Quantum free energy of a triangle of quartic wells at T = 1/2

With ħ and Boltzmann's constant 1, H = (p_x² + p_y² + p_z²)/2 + V on the whole of space, and V = (1/2)x² − (1/2)xy − (1/2)xz + (1/2)y² − (1/2)yz + (1/2)z² + (1/4)x⁴ + (1/4)y⁴ + (1/4)z⁴. Bound F = −T ln Z, where Z = tr e^(−H/T).

Bounds are rounded outwards (lower ones down, upper ones up), and the gaps between them come from the printed numbers, unless stated otherwise.

Take a Gaussian state centred at 0 with covariances [5/12, 1/12, 1/12; 1/12, 5/12, 1/12; 1/12, 1/12, 5/12] in position and [9/11, −1/11, −1/11; −1/11, 9/11, −1/11; −1/11, −1/11, 9/11] in momentum. By Wick, ⟨x⁴⟩ = 25/48, ⟨y⁴⟩ = 25/48, ⟨z⁴⟩ = 25/48, ⟨x²⟩ = 5/12, ⟨xy⟩ = 1/12, ⟨xz⟩ = 1/12, ⟨y²⟩ = 5/12, ⟨yz⟩ = 1/12 and ⟨z²⟩ = 5/12, so ⟨H⟩ = 27/22 + 25/192 + 25/192 + 25/192 + 5/24 − 1/24 − 1/24 + 5/24 − 1/24 + 5/24 = 1491/704. The covariances' product has eigenvalues (n + ½)² = 10/33, 10/33, 49/132, and those Bose occupations give the entropy S = Σ[(n + 1)ln(n + 1) − n ln n] ≈ 0.7619. Any state has ⟨H⟩ − TS ≥ F (Gibbs–Bogoliubov), so F ≤ 1.7370.

Oscillator states |n,m,l⟩ of frequencies 3/2, 3/2 and 3/2 have ⟨H⟩ = (1/6)n² + (1/6)m² + (1/6)l² + (5/4)n + (5/4)m + (5/4)l + 15/8, whose lowest values are 1.875, 3.292, 3.292, 3.292, 4.708, 4.708, 4.708. By Peierls's inequality their Boltzmann factors sum to at most Z, so all those with n, m, l ≤ 9 together give F ≤ 1.7868.

From below, V = (4/5)x² − (1/2)xy − (1/2)xz + (4/5)y² − (1/2)yz + (4/5)z² − 27/100 + P with P = (1/4)(x² − 3/5)² + (1/4)(y² − 3/5)² + (1/4)(z² − 3/5)² ≥ 0. Dropping P lowers every level, and leaves a harmonic well with floor −27/100, Hessian [8/5, −1/2, −1/2; −1/2, 8/5, −1/2; −1/2, −1/2, 8/5] and ω² = 3/5, 21/10, 21/10. The floor plus Σ T ln(2 sinh(ω/2T)), about −0.2700 + 0.2679 + 0.6962 + 0.6962, gives F ≥ 1.3903.

Another split, picked for its gap in a larger basis, is V = 2x² − (1/2)xy − (1/2)xz + 2y² − (1/2)yz + 2z² − 27/4 + P with P = (1/4)(x² − 3)² + (1/4)(y² − 3)² + (1/4)(z² − 3)². Now keep P, and let Π project on the harmonic well's states of few quanta. The levels of ΠHΠ bound F from above. Replacing P by the smaller PΠ(ΠPΠ)⁻¹ΠP (Bazley–Fox) bounds it from below, and changes only finitely many harmonic levels, so the rest sum exactly. Gaps are relative to the estimated mean energy above V's minimum, Δ ≈ 2.10.
quanta | states | F ≥ | F ≤ | gap/Δ | time
1 | 4 | −0.823 | 1.902 | 130% | <0.01 s
2 | 10 | 0.698 | 1.757 | 50% | 0.01 s
3 | 20 | 1.582 | 1.726 | 6.9% | 0.02 s
4 | 35 | 1.704 | 1.717 | 0.62% | 0.02 s
6 | 84 | 1.71301 | 1.71354 | 0.025% | 0.07 s
8 | 165 | 1.713212 | 1.713252 | 0.0019% | 0.2 s
11 | 364 | 1.7132245 | 1.7132256 | 5.2×10⁻⁵% | 2 s
14 | 680 | 1.7132247 | 1.7132249 | 9.5×10⁻⁶% | 6 s
With 20 states the first levels lie in [1.80, 1.83], [2.80, 2.85], [2.81, 3.42], [3.37, 3.42], [3.37, 4.31], [3.39, 4.79], [3.39, 4.79]. With the first split, 84 states would leave an unrounded gap of 0.15% of Δ. That split's harmonic bound beats the first row's lower bound.

These are the bounds on F over a range of temperatures, with each simple method's parameters chosen anew.
T | harmonic: F ≥ | 680 states | Gaussian: F ≤ | Peierls: F ≤
1 | 0.460 | [0.991, 0.992] | 1.055 | 1.111
1/2 | 1.390 | [1.713, 1.714] | 1.737 | 1.787
1/4 | 1.563 | [1.817, 1.818] | 1.832 | 1.873
1/8 | 1.579 | [1.822, 1.823] | 1.836 | 1.873